Weighted clusters for the spin-1 Heisenberg model in a field on a modulated face-centred cubic lattice, J = (1, 0.6), h = 2.5

Spins 1 sit on an infinite face-centred cubic lattice with a periodic pattern of couplings. Its 3D cell has four sites (A1 to A4), and A2(0,1,0) is A2 shifted by (0,1,0) cells. Each cell's 24 bonds form two symmetry classes:
class 1, J₁ = 1: A1–A2, A1–A2(0,1,0), A1–A3, A1–A3(1,0,0), A1–A4(1,0,0), A1–A4(1,0,−1), A2–A3, A2–A3(0,0,1), A2–A4(0,−1,0), A2–A4(1,−1,0), A3–A4(0,0,−1), A3–A4(0,−1,−1) (making a connected net)
class 2, J₂ = 0.6: A1–A2(0,0,−1), A1–A2(0,1,−1), A1–A3(0,1,0), A1–A3(1,1,0), A1–A4, A1–A4(0,0,−1), A2–A3(1,0,0), A2–A3(1,0,1), A2–A4, A2–A4(1,0,0), A3–A4, A3–A4(0,−1,0) (making a connected net)
H = Σ J Sᵢ·Sⱼ − h Σ Sᶻᵢ counts each bond once, with h = 2.5 and ħ = 1. Bound the ground-state energy per site, e.

Bounds are rounded outwards (lower ones down, upper ones up), and a tiny safety margin can shift even round values. Unless stated otherwise, gaps and percentages come from the printed numbers.

Let c₁, c₂ be the means of ⟨S·S⟩ over each class and m that of ⟨Sᶻ⟩ over the sites. Then e = 3c₁ + 1.8 c₂ − 2.5 m. Let each bond take the field (25/96)|J| from each end. One bond has S·S = −2, −1, 1 at total spin 0, 1, 2, and its lowest levels there are −2, −121/96, 23/48 in class 1; −1.2, −0.75625, 0.2875 in class 2. Term by term, e ≥ −3 × 2 − 3 × 1.2 = −9.6000.

Any state bounds e from above. These repeat a unit along the given cell vectors, perhaps with commuting or disjoint gates on top, so that interval arithmetic can evaluate them on the infinite lattice.
optimized unit | repeated by | e ≤
twelve unentangled spins | (1,0,0) (0,1,0) (0,0,3) | −1.9132
twelve spins with 72 commuting gates exp(−iθSᶻSᶻ), one a bond, in local axes | (1,0,0) (0,1,0) (0,0,3) | −2.1703
one 10-site and one 6-site cluster | (1,1,0) (1,0,−2) (1,−1,0) | −2.0407
one 10-site and one 6-site cluster joined by five 3-site gates | (1,1,0) (1,0,−2) (1,−1,0) | −2.1171

For Anderson's cluster bound, spread one cell's total couplings, 12 for c₁, 7.2 for c₂ and −10 for m, over the matching terms in a cluster, to make an operator W. Averaged over its symmetry copies, ⟨W⟩ = 4e in the ground state, so e ≥ λ/4 for its lowest eigenvalue λ. The weights can be tuned, and other terms added with weights that cancel over equivalent places, since neither changes that average. These are five of 37 clusters tried with tuned weights, each the best trade-off of bound and simplicity in its size range, except IV, picked as a weaker contrast:
I, A1 with three of its twelve neighbours: A1, A2, A3(1,0,0), A4(1,0,0)
II, a triangle with two of its 22 neighbours: A1, A3, A2(0,0,−1), A4(0,0,−1), A2
III, a square with three of its 26 neighbours: A1, A2, A1(0,−1,0), A2(0,0,−1), A3, A4(0,−1,−1), A4(0,0,−1)
IV, a tetrahedron with three of its 24 neighbours: A1, A3, A2(0,0,−1), A4(0,0,−1), A2(0,1,0), A1(−1,0,−1), A4(1,−1,−1)
V, a triangle with five of its 22 neighbours: A1, A3, A2(0,0,−1), A3(1,0,0), A1(0,−1,0), A2, A4(0,0,−1), A4(0,−1,−1)

The table has certified lower bounds on e, with the number of free weights in brackets. The gap is from a row's best bound to the best trial state's energy, relative to that energy's magnitude, 2.1703.
cluster | sites | bonds by class | equal weights | tuned weights | added one- and two-site terms | added three-site terms | gap | seconds
I | 4 | 3+3 | −3.6251 | −3.3314 (1) | −3.3314 (2) | none free | 53% | 0.4
II | 5 | 5+3 | −4.1001 | −3.1518 (10) | −3.1178 (44) | −3.0942 (88) | 43% | 2
III | 7 | 8+6 | −3.7121 | −2.8815 (18) | −2.8623 (99) | not run | 32% | 8
IV | 7 | 6+3 | −4.5108 | −3.3055 (3) | −3.2940 (15) | none free | 52% | 4
V | 8 | 9+9 | −3.5116 | −2.8661 (23) | not run | not run | 32% | 8
On III, tuned weights close 54% of the gap from −3.7121 and added one- and two-site terms 1.2%. The 5 sites of II beat the 7 of IV by 0.1998.

Number the sites of II from 1 to 5. Each row's terms share its weight evenly.
for | terms | equal weight | mean in a ground state of that W | tuned weight
c₁ | 1–2 | 2.4 | 1.000 | 3.801
c₁ | 1–5 | 2.4 | −1.333 | 0.894
c₁ | 2–3 | 2.4 | −1.333 | 3.064
c₁ | 2–4 | 2.4 | −1.333 | 3.064
c₁ | 2–5 | 2.4 | −1.333 | 1.177
c₂ | 1–3 | 2.4 | −1.333 | 2.484
c₂ | 1–4 | 2.4 | −1.333 | 2.484
c₂ | 3–4 | 2.4 | 1.000 | 2.232
m | 1 | −2 | −0.500 | −2.476
m | 2 | −2 | −0.500 | −3.229
m | 3 | −2 | 0.667 | −2.008
m | 4 | −2 | 0.667 | −2.008
m | 5 | −2 | 0.667 | −0.279
Equal weights let c₁ be −1.333 on 2–4 but 1.000 on the equivalent 1–2. Tuning gives these two terms the weights 3.1 and 3.8, and both means become −0.656 in a mixture of the tuned W's lowest states. For total Sᶻ = −2, −1, 0, 1, 2, W's lowest levels are −9.1857, −12.4483, −12.6079, −12.6072, −12.6060, and no other sector goes below the least of them. With these rounded weights, interval Cholesky factorization proves W ≥ −12.6079, so e ≥ −3.1520. The table's −3.1518 comes from a separate certificate, with the weights tuned to seven decimals.

That optimum still tells apart operators that the lattice makes equivalent. Added terms equalize the sets (a), (b) and (c) in turn, each the best of up to four tried, using twelve of the 34 further free weights.
set | added terms | mean just before its turn | weight
(a) | (Sᶻ₁)² | 0.699 | 0.463
(a) | (Sᶻ₂)² | 0.665 | 0.033
(a) | (Sᶻ₃)² | 0.706 | 0.081
(a) | (Sᶻ₄)² | 0.706 | 0.081
(a) | (Sᶻ₅)² | 0.565 | −0.658
(b) | Sᶻ₁Sᶻ₂ | −0.244 | −0.633
(b) | Sᶻ₁Sᶻ₅ | −0.201 | −0.159
(b) | Sᶻ₂Sᶻ₃ | −0.171 | 0.359
(b) | Sᶻ₂Sᶻ₄ | −0.171 | 0.359
(b) | Sᶻ₂Sᶻ₅ | −0.145 | 0.074
(c) | (Sᶻ₁)²(Sᶻ₂)² | 0.381 | −0.999
(c) | (Sᶻ₁)²(Sᶻ₅)² | 0.446 | 0.156
(c) | (Sᶻ₂)²(Sᶻ₃)² | 0.460 | 0.055
(c) | (Sᶻ₂)²(Sᶻ₄)² | 0.460 | 0.055
(c) | (Sᶻ₂)²(Sᶻ₅)² | 0.459 | 0.733
The 13 earlier weights are now 3.898, 1.041, 2.902, 2.902, 1.257, 2.436, 2.437, 2.327, −2.322, −3.193, −2.154, −2.156, −0.175. With this rounding, W ≥ −12.5079, so e ≥ −3.1270, a gain of 0.025. With unrounded weights, the three steps bring 39%, 19% and 42% of the gain. The table's −3.1178 comes from a separate certificate, with all 44 free weights tuned to seven decimals.

The best lower bound is the table's entry for III with added one- and two-site terms, whose certificate isn't printed. So −2.8623 ≤ e ≤ −2.1703, which is 0.2571 to 0.9491 below the unentangled state's −1.9132.
uncertified mean | optimum of cluster III | best trial state | difference × coefficient in e
c₁ | −0.5778 | −0.4567 | 0.3633
c₂ | −0.4152 | −0.1896 | 0.4061
m | 0.1526 | 0.1837 | −0.0778
The last column adds up to 0.6916, which differs from cluster III's gap of 0.6920 owing to rounding.

Retuning cluster III, without added terms, at other values of h gives these bounds, beside its uncertified means:
h | e ≥ | c₁ | c₂ | m
1 | −2.7309 | −0.59 | −0.50 | 0.06
1.5 | −2.7665 | −0.59 | −0.48 | 0.08
2 | −2.8162 | −0.59 | −0.46 | 0.11
3 | −2.9653 | −0.57 | −0.38 | 0.19
3.5 | −3.0673 | −0.55 | −0.35 | 0.23
4.5 | −3.3240 | −0.49 | −0.31 | 0.29
Used as a trial state at another h, the original ground state has energy e + (−m)(h − 2.5), which can't be below that row's bound. Since e ≤ −2.1703, h = 4.5 gives m ≤ (−3.3240 + 2.1703)/(−2) ≤ 0.577 and h = 1 gives m ≥ (−2.7309 + 2.1703)/1.5 ≥ −0.374.